Positive operators on two qubits: is AB + BA ≥ 0?

X, Y, Z are Pauli matrices, and a string is a product of them. Show that A and B are nonnegative, and decide whether AB + BA ≥ 0, as it would be for numbers.
  (a) A = 10 + 4Z₁ + 4X₁X₂ + 4Y₁Y₂; B = 2 − X₁X₂ − Z₁X₂
  (b) A = 4 + 2Z₁ + X₁X₂ − 2Y₁Y₂; B = 5 − 2X₁X₂ + 4Z₁X₂
  (c) A = 8 + 4Z₁ + 4X₁X₂ + 2Y₁Y₂; B = 4 + 3X₁X₂ + Z₁X₂
  (d) A = 7 − Z₁ − 4X₁X₂ + 2Y₁Y₂; B = 7 − 4X₁X₂ + 4Z₁X₂

Bounds are rounded outwards (lower ones down, upper ones up).

(a) A sum Σ aP of mutually anticommuting strings squares to Σ a², so it is at least −√(Σ a²). Splitting the terms into such groups,
  4Z₁ + 4X₁X₂ ≥ −√(16 + 16) = −4√2
  4Y₁Y₂ ≥ −4
and A ≥ 6 − 4√2 ≥ 0.34. Likewise
  −X₁X₂ − Z₁X₂ ≥ −√(1 + 1) = −√2
and B ≥ 2 − √2 ≥ 0.58. If A and B commuted, that would settle it. But AB − BA = −8iY₁X₂ + 8iY₁.

Anticommuting pairs drop out of the symmetric product: AB + BA = 32 − 8X₂ + 16Z₁ − 4X₁X₂ + 8Z₁Z₂ − 8X₁Z₂ + 16Y₁Y₂ − 20Z₁X₂. The question is whether M = AB + BA = 32 + 4H is nonnegative, where H = −2X₂ + 4Z₁ − X₁X₂ + 2Z₁Z₂ − 2X₁Z₂ + 4Y₁Y₂ − 5Z₁X₂.

Take the state (unnormalized, with Z = 1 on ↑):
  |↑↑⟩ + 2|↑↓⟩ − 6|↓↑⟩ + 3|↓↓⟩ on sites 1 and 2, with ⟨Z₁⟩ = −4/5, ⟨X₂⟩ = −16/25, ⟨X₁X₂⟩ = −9/25, ⟨X₁Z₂⟩ = −12/25, ⟨Y₁Y₂⟩ = ⟨Z₁Z₂⟩ = −3/5, ⟨Z₁X₂⟩ = 4/5
This gives ⟨H⟩ = −2·(−16/25) + 4·(−4/5) + 9/25 + 2·(−3/5) − 2·(−12/25) + 4·(−3/5) − 5·(4/5) = −41/5 = −8.2. Then ⟨M⟩ = 32 + 4·(−8.2) = −0.8, so the inequality is false. M's least eigenvalue (uncertified) is about −0.875.

(b) Grouping the terms,
  2Z₁ − 2Y₁Y₂ ≥ −√(4 + 4) = −2√2
  X₁X₂ ≥ −1
and A ≥ 3 − 2√2 ≥ 0.17. Likewise
  −2X₁X₂ + 4Z₁X₂ ≥ −√(4 + 16) = −2√5
and B ≥ 5 − 2√5 ≥ 0.52. But AB − BA = −8iY₁X₂ − 8iY₁.

Now AB + BA = 36 + 16X₂ + 20Z₁ − 6X₁X₂ − 8Z₁Z₂ − 16X₁Z₂ − 20Y₁Y₂ + 32Z₁X₂. The question is whether M = AB + BA = 36 + 2H is nonnegative, where H = 8X₂ + 10Z₁ − 3X₁X₂ − 4Z₁Z₂ − 8X₁Z₂ − 10Y₁Y₂ + 16Z₁X₂.

Take the state:
  |↑↑⟩ − |↑↓⟩ − 3|↓↑⟩ − 4|↓↓⟩ on sites 1 and 2, with ⟨Z₁⟩ = −23/27, ⟨X₂⟩ = 22/27, ⟨X₁X₂⟩ = −2/27, ⟨X₁Z₂⟩ = −14/27, ⟨Y₁Y₂⟩ = 14/27, ⟨Z₁X₂⟩ = −26/27, ⟨Z₁Z₂⟩ = 7/27
This gives ⟨H⟩ = 8·(22/27) + 10·(−23/27) − 3·(−2/27) − 4·(7/27) − 8·(−14/27) − 10·(14/27) + 16·(−26/27) = −520/27 ≤ −19.2592. Then ⟨M⟩ = 36 + 2·(−520/27) = −68/27 ≤ −2.5185, so the inequality is false. M's least eigenvalue is about −2.669.

(c) Grouping the terms,
  4Z₁ + 4X₁X₂ ≥ −√(16 + 16) = −4√2
  2Y₁Y₂ ≥ −2
and A ≥ 6 − 4√2 ≥ 0.34. Likewise
  3X₁X₂ + Z₁X₂ ≥ −√(9 + 1) = −√10
and B ≥ 4 − √10 ≥ 0.83. But AB − BA = 24iY₁X₂ − 8iY₁.

Now AB + BA = 88 + 8X₂ + 32Z₁ + 80X₁X₂ − 12Z₁Z₂ + 4X₁Z₂ + 16Y₁Y₂ + 16Z₁X₂. The question is whether M = AB + BA = 88 + 4H is nonnegative, where H = 2X₂ + 8Z₁ + 20X₁X₂ − 3Z₁Z₂ + X₁Z₂ + 4Y₁Y₂ + 4Z₁X₂.

Take the state:
  |↑↑⟩ − 3|↑↓⟩ + 4|↓↑⟩ − |↓↓⟩ on sites 1 and 2, with ⟨Z₁⟩ = −7/27, ⟨X₂⟩ = −14/27, ⟨X₁X₂⟩ = −26/27, ⟨X₁Z₂⟩ = ⟨Z₁X₂⟩ = 2/27, ⟨Y₁Y₂⟩ = −22/27, ⟨Z₁Z₂⟩ = −23/27
This gives ⟨H⟩ = 2·(−14/27) + 8·(−7/27) + 20·(−26/27) − 3·(−23/27) + 2/27 + 4·(−22/27) + 4·(2/27) = −613/27 ≤ −22.7037. Then ⟨M⟩ = 88 + 4·(−613/27) = −76/27 ≤ −2.8148, so the inequality is false. M's least eigenvalue is about −2.929.

(d) Grouping the terms,
  −Z₁ − 4X₁X₂ ≥ −√(1 + 16) = −√17
  2Y₁Y₂ ≥ −2
and A ≥ 5 − √17 ≥ 0.87. Likewise
  −4X₁X₂ + 4Z₁X₂ ≥ −√(16 + 16) = −4√2
and B ≥ 7 − 4√2 ≥ 1.34. But AB − BA = 8iY₁X₂ + 32iY₁.

Now AB + BA = 130 − 8X₂ − 14Z₁ − 112X₁X₂ + 16Z₁Z₂ + 16X₁Z₂ + 28Y₁Y₂ + 56Z₁X₂. The question is whether M = AB + BA = 130 + 2H is nonnegative, where H = −4X₂ − 7Z₁ − 56X₁X₂ + 8Z₁Z₂ + 8X₁Z₂ + 14Y₁Y₂ + 28Z₁X₂.

Take the state:
  3|↑↑⟩ + |↓↑⟩ + 3|↓↓⟩ on sites 1 and 2, with ⟨Z₁⟩ = −1/19, ⟨X₂⟩ = ⟨X₁Z₂⟩ = 6/19, ⟨X₁X₂⟩ = 18/19, ⟨Y₁Y₂⟩ = −18/19, ⟨Z₁X₂⟩ = −6/19, ⟨Z₁Z₂⟩ = 17/19
This gives ⟨H⟩ = −4·(6/19) − 7·(−1/19) − 56·(18/19) + 8·(17/19) + 8·(6/19) + 14·(−18/19) + 28·(−6/19) = −1261/19 ≤ −66.3684. Then ⟨M⟩ = 130 + 2·(−1261/19) = −52/19 ≤ −2.7368, so the inequality is false. M's least eigenvalue is about −2.824.